Lowest level of a polyomino of 16 squares with free and hard walls

· · · · A · ·
· B C D E · ·
· F G H I J ·
K L M · N O P

In the union of these 16 unit squares, a particle has the energy ∫|∇ψ|² + ∮αψ², so that ∂ψ/∂n + αψ = 0 on the boundary. Here α = ∞ (hard, ψ = 0) along the left of K, the top of A and the top of J; and α = 0 (free, or Neumann) on every other wall. Bound the lowest eigenvalue λ, in the continuum. Which shared edges matter most to the lower bound?

Bounds are rounded outwards (lower ones down, upper ones up). Gaps and losses come from the printed bounds.

Along a straight run of squares, the energy per unit probability is at least the lowest level of an interval with the same length and end coefficients.

direction | runs | length | α at the ends | level ≥
along x | A | 1 | 0, 0 | 0
along x | BCDE | 4 | 0, 0 | 0
along x | FGHIJ | 5 | 0, 0 | 0
along x | KLM | 3 | 0, ∞ | 0.274
along x | NOP | 3 | 0, 0 | 0
along y | AEIN | 4 | 0, ∞ | 0.154
along y | BFL, CGM | 3 | 0, 0 | 0
along y | DH | 2 | 0, 0 | 0
along y | JO | 2 | 0, ∞ | 0.616
along y | K, P | 1 | 0, 0 | 0

No square's two runs are cheaper than B's, so slicing gives only λ ≥ 0.

From above, try a piecewise bilinear ψ with these corner values:

 ·  ·  ·  ·  0  0  ·  ·
 · 19 18 14  6  4  ·  ·
 · 18 17 14  9  0  0  ·
 0 12 16 15  9  6  6  7
 0 10 15 17  8  8  7  7

Summed over A to P, ∫|∇ψ|² = (160 + 12 + 76 + 276 + 232 + 112 + 28 + 184 + 306 + 216 + 736 + 136 + 12 + 24 + 16 + 4)/6 = 1265/3 and ∫ψ² = (304 + 11670 + 8968 + 4296 + 916 + 8980 + 8662 + 5062 + 1440 + 432 + 1456 + 6388 + 8934 + 2172 + 1648 + 1642)/36 = 36485/18. So λ ≤ 1518/7297 ≤ 0.2081.

Hersch's method gives each shared edge its own number p, and adds p∫ψ² over that edge to the energy on one side and −p∫ψ² on the other, which changes nothing in total. Each square then separates into intervals with these Robin coefficients at their ends (α at walls), and λ is at least the lowest square's level. The table gives each interval's two coefficients and its ground state, with rounded constants and coordinates measured within the square, and adds up the exact levels, each rounded down.

square | x ends: ground state | y ends: ground state | level ≥
A | (0, 0): 1 | (−0.95, ∞): sin(0.385(1−y)) | 0.148
B | (0, 0.07): cos(0.262x) | (0.08, 0): cos(0.279(1−y)) | 0.068 + 0.077 = 0.145
C | (−0.07, 0.2): cos(0.333x + 0.21) | (0.04, 0): cos(0.199(1−y)) | 0.111 + 0.039 = 0.150
D | (−0.2, 0.53): cos(0.449x + 0.42) | (−0.05, 0): cosh(0.225(1−y)) | 0.201 − 0.051 = 0.150
E | (−0.53, 0): cosh(0.799(1−x)) | (0.06, 0.95): cos(0.887y − 0.068) | −0.639 + 0.787 = 0.148
F | (0, −0.04): cosh(0.201x) | (0.31, −0.08): cos(0.436y − 0.62) | −0.041 + 0.190 = 0.149
G | (0.04, 0.16): cos(0.440x − 0.091) | (0, −0.04): cosh(0.201y) | 0.193 − 0.041 = 0.152
H | (−0.16, 0.31): cos(0.309x + 0.48) | (0, 0.05): cos(0.222y) | 0.095 + 0.049 = 0.144
I | (−0.31, 0.88): sin(0.499(1−x) + 0.52) | (−0.04, −0.06): cosh(0.318y − 0.13) | 0.249 − 0.101 = 0.148
J | (−0.88, 0): cosh(1.10(1−x)) | (−0.5, ∞): sin(1.17(1−y)) | −1.209 + 1.358 = 0.149
K | (∞, −0.95): sin(0.385x) | (0, 0): 1 | 0.148
L | (0.95, −0.16): cos(0.708x − 0.93) | (0, −0.31): cosh(0.587y) | 0.501 − 0.345 = 0.156
M | (0.16, 0): cos(0.390(1−x)) | (0, 0): 1 | 0.151
N | (0, 0.11): cos(0.326x) | (0, 0.04): cos(0.199y) | 0.106 + 0.039 = 0.145
O | (−0.11, −0.16): cosh(0.526x − 0.21) | (0, 0.5): cos(0.653y) | −0.277 + 0.426 = 0.149
P | (0.16, 0): cos(0.390(1−x)) | (0, 0): 1 | 0.151

Hence λ ≥ 0.144, set by H. Subdividing tightens this. Each row below uses the optimal p on its grid for the lower bound, and Rayleigh–Ritz with piecewise biquadratic functions for the upper one. Graded parts grow as 1:3:5:… from both ends.

parts per side | numbers p | functions | lower | upper | gap/upper | time
1 | 20 | 80 | 0.149 | 0.187 | 20% | 10 ms
2 equal | 104 | 290 | 0.160 | 0.182 | 12% | 20 ms
4 graded | 464 | 1094 | 0.1688 | 0.1780 | 5.2% | 60 ms
8 graded | 1952 | 4238 | 0.1728 | 0.1765 | 2.1% | 0.2 s
16 graded | 8000 | 16670 | 0.1744 | 0.1760 | 0.91% | 1.0 s

The undivided squares give 0.1498 with optimal p. Here one edge at a time is held at p = 0, a plain Neumann cut, and the others are re-optimized.

edge | size of its best p | λ ≥ | loss
O–P | 0.16 | 0 | 0.1498
K–L | 0.95 | 0.0796 | 0.0702
A–E | 0.95 | 0.1118 | 0.0380
D–E | 0.52 | 0.1252 | 0.0246
J–O | 0.50 | 0.1272 | 0.0226
I–J | 0.88 | 0.1284 | 0.0214
F–L | 0.31 | 0.1332 | 0.0166
H–I | 0.31 | 0.1361 | 0.0137
C–D | 0.19 | 0.1410 | 0.0088
G–H | 0.16 | 0.1439 | 0.0059
L–M | 0.16 | 0.1441 | 0.0057
B–F | 0.09 | 0.1474 | 0.0024
B–C | 0.07 | 0.1482 | 0.0016
N–O | 0.11 | 0.1484 | 0.0014

No other edge costs more than the last row. The largest p, 0.95 at A–E (tied with one other), isn't the most needed: its two squares hold 2.9% of the best trial state, and those of O–P hold 6.0%.